Counting the levels of OH⁸⁺ under −2 at R = 8

An electron in ℝ³ has H = −½Δ − 8/r_A − 1/r_B in atomic units, with A and B fixed 8 apart. How many states, not counting spin, lie below E = −2?

Intervals for energies are rounded outwards (lower ends down, upper ends up). The percentage comes from the printed numbers.

The united atom, of charge 9, has n < 9/2 there, or 1 + 4 + 9 + 16 = 30 states. The classical phase space holds 23.6. None of this is a proof.

With ξ = (r_A+r_B)/8, η = (r_B−r_A)/8 and axial angular momentum ±m, 2r_Ar_B(H + 2) splits into
X = −∂(ξ²−1)∂ + m²/(ξ²−1) + 64(ξ²−1) − 72ξ and Y = −∂(1−η²)∂ + m²/(1−η²) + 64(1−η²) − 56η.
Its positive prefactor keeps the number of negative directions, so each pair of eigenvalues with αᵢ + βⱼ < 0 is one level under −2, whose united-atom name has l = j+m and n = i+l+1. On Laguerre and Legendre series X and Y are diagonal plus squares. Dropping all squares gives αᵢ ≥ 16(2i+m+1) − m²/4 − 87.75 and βⱼ ≥ l(l+1) − 56. Keeping the squares among the first N and L coefficients raises these floors, and setting the other coefficients to zero gives ceilings. That brackets the number of levels at each m:
N | L | m=0 | m=1 | m=2 | m=3 | m≥4 | states | time
0 | 0 | 0–35 | 0–27 | 0–18 | 0–11 | 0–8 | 0–163 | 1 ms
2 | 3 | 3–29 | 2–20 | 1–13 | 0–6 | 0–2 | 9–111 | 10 ms
3 | 5 | 5–22 | 3–13 | 1–7 | 1–2 | 0–1 | 15–68 | 10 ms
4 | 7 | 7–16 | 4–9 | 3–4 | 1 | 0 | 23–44 | 20 ms
5 | 9 | 9–12 | 6 | 3 | 1 | 0 | 29–32 | 20 ms
6 | 12 | 10 | 6 | 3 | 1 | 0 | 30 | 20 ms

Here are the eigenvalues, each certified to a unit in its last place, and the last β with which each α has a negative sum. All of them grow with m, so the first empty m ends the list.
m = 0: α = −60.0, −32.8, −1.3, 34.0, 72.5, …; β = −37.7, −2.6, 28.7, 55.4, 66.4, …. −60.0 pairs up to 55.4 (1sσ to 4fσ); −32.8 pairs up to 28.7 (2sσ to 4dσ); −1.3 pairs up to −2.6 (3sσ, 4pσ); 34.0 pairs up to −37.7 (4sσ).
m = 1: α = −47.6, −18.1, 15.4, 52.4, …; β = −19.2, 14.1, 43.3, 67.0, …. −47.6 pairs up to 43.3 (2pπ to 4fπ); −18.1 pairs up to 14.1 (3pπ, 4dπ); 15.4 pairs up to −19.2 (4pπ).
m = 2: α = −35.0, −3.3, 32.1, …; β = −0.6, 30.8, 57.8, …. −35.0 pairs up to 30.8 (3dδ, 4fδ); −3.3 pairs up to −0.6 (4dδ).
m = 3: α = −22.2, 11.5, …; β = 18.2, 47.7, …. −22.2 pairs up to 18.2 (4fφ).
m = 4: α = −9.3, …; β = 37.2, …. No sum is negative.
That makes exactly 10 + 2×(6 + 3 + 1) = 30 states.

The last level in is 4sσ, in [−2.098, −2.097], and the first out is 5gσ, in [−1.573, −1.572]. Phase space was 21% too low.

At R = 4, X's last terms become 16(ξ²−1) − 36ξ, and Y's 16(1−η²) − 28η.
m = 0: α = −32.60, −21.01, −4.95, 14.38, 36.43, …; β = −17.83, 1.24, 16.88, 27.31, 32.57, 41.11, …. −32.60 pairs up to 32.57 (1sσ to 5gσ); −21.01 pairs up to 16.88 (2sσ to 4dσ); −4.95 pairs up to 1.24 (3sσ, 4pσ); 14.38 pairs up to −17.83 (4sσ).
m = 1: α = −28.3, −14.0, 3.9, 24.6, …; β = −7.4, 10.1, 23.8, 32.7, …. −28.3 pairs up to 23.8 (2pπ to 4fπ); −14.0 pairs up to 10.1 (3pπ, 4dπ); 3.9 pairs up to −7.4 (4pπ).
m = 2: α = −23.5, −7.0, 12.5, …; β = 3.3, 19.3, 31.5, …. −23.5 pairs up to 19.3 (3dδ, 4fδ); −7.0 pairs up to 3.3 (4dδ).
m = 3: α = −18.40, −0.01, …; β = 14.37, 29.16, …. −18.40 pairs up to 14.37 (4fφ).
m = 4: α = −13.1, …; β = 26.1, …. No sum is negative.
That makes exactly 11 + 2×(6 + 3 + 1) = 31 states. From R = 8, the list gains 5gσ.

At R = 16, X's last terms become 256(ξ²−1) − 144ξ, and Y's 256(1−η²) − 112η.
m = 0: α = −115.7, −56.7, 6.6, 73.7, 144.5, …; β = −77.6, −10.5, 52.6, 111.5, 139.1, …. −115.7 pairs up to 111.5 (1sσ to 4fσ); −56.7 pairs up to 52.6 (2sσ to 4dσ); 6.6 pairs up to −10.5 (3sσ, 4pσ); 73.7 pairs up to −77.6 (4sσ).
m = 1: α = −87.3, −26.1, 39.2, 108.2, …; β = −43.1, 22.0, 83.1, 139.7, …. −87.3 pairs up to 83.1 (2pπ to 4fπ); −26.1 pairs up to 22.0 (3pπ, 4dπ); 39.2 pairs up to −43.1 (4pπ).
m = 2: α = −58.7, 4.6, 71.8, …; β = −8.6, 54.7, 113.6, …. −58.7 pairs up to 54.7 (3dδ, 4fδ); 4.6 pairs up to −8.6 (4dδ).
m = 3: α = −30.1, 35.3, …; β = 26.1, 87.3, …. −30.1 pairs up to 26.1 (4fφ).
m = 4: α = −1.4, …; β = 60.8, …. No sum is negative.
That makes exactly 10 + 2×(6 + 3 + 1) = 30 states.